Two-sided bounds on the ionization energies of 2-pyrrolidone

2-Pyrrolidone, C₄H₇NO, has the SMILES O=C1CCCN1, whose order numbers its heavy atoms. The conformer taken has these (x, y, z) in Å: O1 (−0.01, 0.01, −2.60), C2 (−0.01, 0.04, −1.39), C3 (0.12, −1.15, −0.42), C4 (−0.24, −0.57, 0.96), C5 (0.09, 0.94, 0.82), N6 (−0.10, 1.16, −0.61), H on C3 (−0.51, −1.98, −0.74), H on C3 (1.16, −1.50, −0.46), H on C4 (−1.31, −0.70, 1.15), H on C4 (0.31, −1.03, 1.78), H on C5 (1.12, 1.16, 1.13), H on C5 (−0.59, 1.56, 1.42), H on N6 (−0.03, 2.08, −1.04). Ĥ is the Coulomb Hamiltonian of 8 electrons (38 more are frozen) in 7 orbitals: 20a² 21a² 22a² 23a² of Hartree–Fock (RHF) in cc-pVDZ, and the span of their 3 most occupied MP2 natural virtuals. Its rounded integrals define a finite-basis problem, not the continuum one. Energies are in eV, with totals counted from E(RHF) = −284.901 Eh. The Fock levels are 20a −13.66 (32% on C4), 21a −13.07 (39% on H), 22a −11.00 (64% on O1), 23a −10.47 (54% on N6), 24a 11.20 (58% on C2), 25a 15.36 (48% on C4) and 26a 24.65. Percentages are uncertified weights of orbitals on atoms (all H together) and, below, of vectors in excitations i → a of the RHF determinant (only the largest are listed).

ψ is the lowest of 490 ¹A states (in C₁). Bound the vertical ionization energies I₁ ≤ I₂ ≤ …, counted within each symmetry, to ²A states of C₄H₇NO⁺ in the same orbitals, with trial spaces of up to n + 1 holes and n particles (1h, 2h1p, …) and sharp floors under higher levels. Bounds are rounded outwards. Widths are taken from the printed bounds; other table entries, intermediate steps and diagnostics use unrounded values.

As exceptions, the intervals for I + ε and comparisons between bounds come from the printed numbers. In the tables, the Ritz value θ₁ is an upper bound, and so is rounded up.

A converged Temple bound fixes ψ's energy at −0.9736. Counted from there, Ritz values θ_j are upper bounds on I_j. Let W be the Gram matrix of their residuals, with W₁₁ = σ₁². Let β_m be level m + 1, rounded down after an untimed diagonalization and proved by a Cholesky factorization, so that I_(m+1) ≥ β_m. If θ_m < β_m, the eigenvalues of the m×m matrix θ_j δ_jk − W_jk/√((β_m − θ_j)(β_m − θ_k)) are lower bounds on I₁ to I_m (Lehmann; Temple for m = 1).

²A has 784 states, beginning with 49% 22a hole, 51% 23a hole, 96% 21a hole and 98% 20a hole, and β₁ = 10.49, β₂ = 12.82 and β₃ = 13.73. The bare 23a hole has θ = 10.473 + 0.974, and 27% of its variance is from 2h1p terms; its largest part is 17% 22a² 23a → 26a². At 3h2p, θ₁ = 10.281, θ₂ = 10.517, W₁₁ = 1.963, W₂₂ = 1.610 and |W₁₂| = 0.3882. Temple gives I₁ ≥ 10.281 − 1.963/(10.49 − 10.281) ≈ 0.9. For m = 2 the diagonal is 10.281 − 1.963/2.539 = 9.51 and 10.517 − 1.610/2.303 = 9.82, and the coupling 0.3882/√(2.539×2.303) = 0.161, so I₁ ≥ 9.43 and I₂ ≥ 9.88.
space | size | ms | θ₁ | σ₁ | I₁ ≥ (m = 1) | I₁ ≥ (m = 2) | I₁ ≥ (m = 3) | I₂ without β₁ | I₃ without β₂
1h | 4 | 1 | 11.45 | 6.49 | – | −49.07 | – | [−19.09, 11.98] | ≤ 14.05
2h1p | 52 | 1 | 10.77 | 4.39 | – | −3.74 | −459 | [1.97, 11.05] | [4.67, 13.66]
3h2p | 244 | 3 | 10.29 | 1.40 | 0.90 | 9.43 | 9.67 | [10.04, 10.52] | [10.81, 12.85]
4h3p | 540 | 13 | 10.251 | 0.499 | 9.212 | 10.147 | 10.167 | [10.37, 10.50] | [11.95, 12.84]
5h4p | 732 | 30 | 10.2477 | 0.113 | 10.1951 | 10.2426 | 10.2439 | [10.4897, 10.4926] | [12.808, 12.821]
6h5p | 780 | 40 | 10.2475 | 0.0169 | 10.2462 | 10.2473 | 10.2473 | [10.4921, 10.4925] | [12.8163, 12.8201]
At 3h2p, m = 3 is 15 times as tight as Temple.

The best bounds, including those from β, compare with Koopmans' theorem (ε is the Fock level, as rounded) as follows, for the distinct tabulated levels enclosed to within 2 eV:
state | largest part | I | width/I | Koopmans' −ε | I + ε
1 ²A | 49% 22a hole | [10.2473, 10.2475] | 0.0020% | – | –
2 ²A | 51% 23a hole | [10.4921, 10.4925] | 0.0038% | 10.47 | [0.0221, 0.0225]
3 ²A | 96% 21a hole | [12.82, 12.8201] | 0.00078% | 13.07 | [−0.2500, −0.2499]